Two-electron density-matrix bounds for H₃SiF⁺, (7e, 6o)

The model geometry is Cs, with these bond lengths in Å: Si–F 1.58; Si–H1 1.46; Si–H2, Si–H3 1.58. Angles: H1–Si–H2 121°, H2–Si–H3 67°, H1–Si–F 119°. H is the Coulomb Hamiltonian of 7 electrons in the 6 natural orbitals of a ²A″ CASSCF/def2-SVP solution, with 9 inner orbitals (8 a′, 1 a″) kept full. This finite model is defined by its integrals in double precision, and its lower bounds say nothing about the continuum.

Orbitals (Cs labels; main atomic weights):
1 (a″): F 2p
2 (a′): σ(Si–H1); H1 1s 44%, Si 3s 33%
3 (a′): σ(Si–H2, Si–H3); H2/H3 1s 52%, Si 3p 29%
4 (a″): σ(Si–H2, Si–H3); H2/H3 1s 68%, Si 3p 27%
5 (a′): σ*(Si–H2, Si–H3); H2/H3 1s 40%, Si 3s 29%
6 (a″): σ*(Si–H2, Si–H3); Si 3p 62%, H2/H3 1s 29%

The determinant Φ with occupations |222100⟩ and unpaired spins up lies at −389.5694 hartree. E is H's lowest doublet eigenvalue, in millihartree (mEh) from there, and −E will be called the correlation energy. How closely does each positivity condition bound E, and what does it forbid?

Energy bounds are rounded outwards (lower ones down, upper ones up). The gaps and percentages that follow come from the printed numbers, and are rounded down where marked ≥.

⟨H⟩ is linear in the one- and two-electron density matrices (the moments), so its minimum under conditions that every state obeys is a lower bound, here certified in interval arithmetic. The minimizing moments are called the optimum. With annihilators a, occupations n = a†a and their total N, ⟨B†B⟩ ≥ 0 for any linear combination B of monomials aa (D), a†a† (Q) or a†a (G). For aaa (T1) or a†aa (T2), the three-electron terms cancel in ⟨B†B + BB†⟩ ≥ 0. With S_z = S = 1/2, the sum rules are ⟨X(N↑ − 4)⟩ = ⟨X(N↓ − 3)⟩ = ⟨XS₊⟩ = 0 for X = 1 or a†a. They fix 6 ↑↑, 12 ↑↓ and 3 ↓↓ electron pairs, and 1, 6 and 3 hole pairs. The 498 distinct moments fill blocks of these sizes.
operators | A′ | A″
D, Q, ΔS_z = 0 | 18 | 18
D, Q, ΔS_z = ±1 | 6 | 9
G, ΔS_z = 0 | 36 | 36
G, ΔS_z = ±1 | 18 | 18
T1, ΔS_z = ±1/2 | 45 | 45
T1, ΔS_z = ±3/2 | 10 | 10
T2, ΔS_z = ±1/2 | 153 | 153
T2, ΔS_z = ±3/2 | 45 | 45

H couples Φ by V = 99 mEh to a function with occupations |221110⟩ that lies Δ = 888 above it, so those two alone reach about Δ/2 − √(V² + Δ²/4) = −11. Full CI (105 ²A″ functions) gives a state Ψ with the leading weights |222100⟩ 0.972, |221110⟩ 0.012, |220201⟩ 0.0051, |221011⟩ 0.0042, |220120⟩ 0.0033, |211201⟩ 0.0012 and occupations 1.999, 1.996, 1.964, 1.002, 0.024, 0.015. Ψ proves E ≤ −29.8671 and is numerically exact, so a lower bound's gap to that is its own slack. Among cheaper upper bounds, CISD (44 functions) gives −29.54, CISDT (86 functions) gives −29.8492 and CISDTQ (104 functions) gives −29.8671, with excitations counted by orbital occupations.

In the ladder, Pauli caps each spin orbital at one electron. An eigenvalue is the least value of a condition's mean square over B with coefficients of norm 1, and the last column has those below −10⁻⁵ of the next two conditions, at each optimum.
conditions | E ≥ | gap | gap over −E | seconds | eigenvalues
D | −2601 | 2571.1329 | 8609% | 0.06 | Q −2.5, G −8.9
D+Pauli | −1590 | 1560.1329 | 5224% | 0.06 | Q −1.0, G −3.9
DQ | −41.72 | 11.8529 | 40% | 0.09 | G −0.036, T1 −0.036
DG | −33.29 | 3.4229 | 11% | 0.1 | Q −0.0056, T1 −0.0046
DQG | −30.795 | 0.9279 | 3.1% | 0.1 | T1 −0.0023, T2 −0.0035
DQG+T1 | −29.9741 | 0.1070 | 0.36% | 0.3 | T2 −0.00018
DQG+T2 | −29.8690 | 0.0019 | 0.0064% | 1.6 | –
DQG+T1+T2 | −29.8689 | 0.0018 | 0.0060% | 1.8 | –

D alone lets orbital 1 [F 2p] hold 3.44 electrons, and Pauli closes 39% of the D gap.

The D+Pauli optimum violates Q, for example on orbital 1 [F 2p]. For B = a†₁↑a†₁↓, B†B = (1−n₁↑)(1−n₁↓) = 1 − n₁↑ − n₁↓ + n₁↑n₁↓ has the rounded mean 0.000 in Ψ, but −0.989 in that optimum. In all, Q closes 99.2% of the D+Pauli gap. Imposing this inequality alone gives E ≥ −1225, or 24% of the gain from Q.

The DQ optimum violates G, for example on orbitals 1 [F 2p] and 5 [σ*(Si–H2, Si–H3)]. For B = a†₁↓a₅↓, B†B = (1−n₁↓)n₅↓ = n₅↓ − n₁↓n₅↓ has the rounded mean 0.000 in Ψ, but −0.005 in that optimum. In all, G closes 92% of the DQ gap. Imposing this inequality alone gives E ≥ −41.53, or 1.7% of the gain from G. All of G on these 2 orbitals gives E ≥ −41.48, or 2.2% of that gain.

Q closes 73% of the DG gap. Its eigenvalue −0.0056 at that optimum belongs to B = 0.82 a†₂↑a†₂↓ + 0.36 a†₃↑a†₃↓ + 0.35 a†₁↑a†₁↓ + 0.20 a†₃↓a†₅↑ + …

The DQG optimum violates T1, for example on orbitals 2 [σ(Si–H1)], 3, 4 [σ(Si–H2, Si–H3)] and 5, 6 [σ*(Si–H2, Si–H3)]. Take B₁ = a₄↑a₃↓a₂↓, B₂ = a₆↓a₄↓a₄↑ and B₃ = a₆↑a₅↓a₂↓, with {B₂†, B₃} = 0 (braces are anticommutators).
rounded mean of | Ψ | DQG
{B₁†, B₁} = n₂↓n₃↓n₄↑ + (1−n₂↓)(1−n₃↓)(1−n₄↑) = 1 − n₂↓ − n₃↓ − n₄↑ + n₂↓n₃↓ + n₂↓n₄↑ + n₃↓n₄↑ | 0.9737 | 0.9761
{B₂†, B₂} = n₄↑n₄↓n₆↓ + (1−n₄↑)(1−n₄↓)(1−n₆↓) | 0.0035 | 0.0028
{B₃†, B₃} = n₂↓n₅↓n₆↑ + (1−n₂↓)(1−n₅↓)(1−n₆↑) | 0.0033 | 0.0026
{B₁†, B₂} = [n₄↑ + (1−n₄↑)]a†₂↓a†₃↓a₆↓a₄↓ = a†₂↓a†₃↓a₆↓a₄↓ | 0.0233 | 0.0281
{B₁†, B₃} = [n₂↓ + (1−n₂↓)]a†₃↓a†₄↑a₆↑a₅↓ = a†₃↓a†₄↑a₆↑a₅↓ | 0.0503 | 0.0523
For B = B₁ − 6B₂ − 11B₃, the last column gives ⟨B†B + BB†⟩ = 0.9761 + 36×0.0028 + 121×0.0026 − 12×0.0281 − 22×0.0523 = −0.0963, against 0.1128 in Ψ. In all, T1 closes 88% of the DQG gap. Imposing this 3×3 block alone gives E ≥ −30.775, or 2.4% of the gain from T1. All of T1 on these 5 orbitals gives E ≥ −30.158, or 78% of that gain.

The DQG optimum violates T2, for example on orbitals 2 [σ(Si–H1)], 3, 4 [σ(Si–H2, Si–H3)] and 6 [σ*(Si–H2, Si–H3)]. Take B₁ = a†₂↓a₆↑a₄↓ and B₂ = a†₂↓a₃↓a₂↑.
rounded mean of | Ψ | DQG
{B₁†, B₁} = (1−n₂↓)n₄↓n₆↑ + n₂↓(1−n₄↓)(1−n₆↑) = n₂↓ − n₂↓n₄↓ − n₂↓n₆↑ + n₄↓n₆↑ | 0.9807 | 0.9804
{B₂†, B₂} = n₂↑(1−n₂↓)n₃↓ + (1−n₂↑)n₂↓(1−n₃↓) | 0.0009 | 0.0001
{B₁†, B₂} = [(1−n₂↓) + n₂↓]a†₄↓a†₆↑a₃↓a₂↑ = a†₄↓a†₆↑a₃↓a₂↑ | 0.0252 | 0.0263
In the last column the cross term's size exceeds the Cauchy–Schwarz limit √(0.9804×0.0001) = 0.0099. For B = B₁ − 24B₂, ⟨B†B + BB†⟩ = 0.9804 + 576×0.0001 − 48×0.0263 = −0.2244, against 0.2895 in Ψ. In all, T2 closes 99.8% of the DQG gap. Imposing this 2×2 block alone gives E ≥ −30.763, or 3.5% of the gain from T2. All of T2 on these 4 orbitals gives E ≥ −30.584, or 23% of that gain.

The DQG+T1 optimum violates T2, for example on orbitals 1 [F 2p], 2 [σ(Si–H1)] and 3 [σ(Si–H2, Si–H3)]. Take B₁ = a†₁↑a₂↓a₁↓ and B₂ = a†₁↑a₃↓a₁↓.
rounded mean of | Ψ | DQG+T1
{B₁†, B₁} = (1−n₁↑)n₁↓n₂↓ + n₁↑(1−n₁↓)(1−n₂↓) = n₁↑ − n₁↑n₁↓ − n₁↑n₂↓ + n₁↓n₂↓ | 0.000039 | 0.000042
{B₂†, B₂} = (1−n₁↑)n₁↓n₃↓ + n₁↑(1−n₁↓)(1−n₃↓) | 0.000024 | 0.000003
{B₁†, B₂} = [(1−n₁↑)n₁↓ − n₁↑(1−n₁↓)]a†₂↓a₃↓ = −(n₁↑ − n₁↓)a†₂↓a₃↓ | −0.000013 | 0.000039
In the last column the cross term's size exceeds the Cauchy–Schwarz limit √(0.000042×0.000003) = 0.000011. For B = B₁ − B₂, ⟨B†B + BB†⟩ = 0.000042 + 0.000003 − 2×0.000039 = −0.000033, against 0.000089 in Ψ. In all, T2 closes 98% of the DQG+T1 gap. Imposing this 2×2 block alone gives E ≥ −29.9739, or 0.2% of the gain from T2. All of T2 on these 3 orbitals gives E ≥ −29.9739, or 0.2% of that gain.

The optima's moments, here and above, are uncertified. In this selection, n with no arrow counts both spins, and S is an orbital's spin.
rounded mean of | Ψ | DQG+T1+T2 | DQG+T1 | DQG | DQ
n₁ | 1.999 | 1.999 | 1.999 | 1.999 | 1.993
n₂ | 1.996 | 1.996 | 1.996 | 1.994 | 1.986
n₃ | 1.964 | 1.964 | 1.963 | 1.964 | 1.964
n₄ | 1.002 | 1.002 | 1.003 | 1.003 | 1.006
n₅ | 0.024 | 0.024 | 0.024 | 0.024 | 0.026
n₆ | 0.015 | 0.015 | 0.015 | 0.016 | 0.026
a†₅↑a†₅↓a₃↓a₃↑ | −0.056 | −0.056 | −0.057 | −0.058 | −0.076
a†₆↑a†₆↓a₃↓a₃↑ | −0.030 | −0.030 | −0.030 | −0.030 | −0.040
a†₆↑a†₆↓a₂↓a₂↑ | −0.024 | −0.024 | −0.024 | −0.029 | −0.061
S₄·S₅ | −0.006 | −0.006 | −0.006 | −0.006 | −0.007
S₃·S₄ | −0.006 | −0.006 | −0.006 | −0.006 | −0.007

So −29.8689 ≤ E ≤ −29.8671. CISD provably holds at least 29.54/30.795 ≥ 95.9% of the correlation energy by DQG, and 29.54/29.8689 ≥ 98.8% by DQG+T1+T2.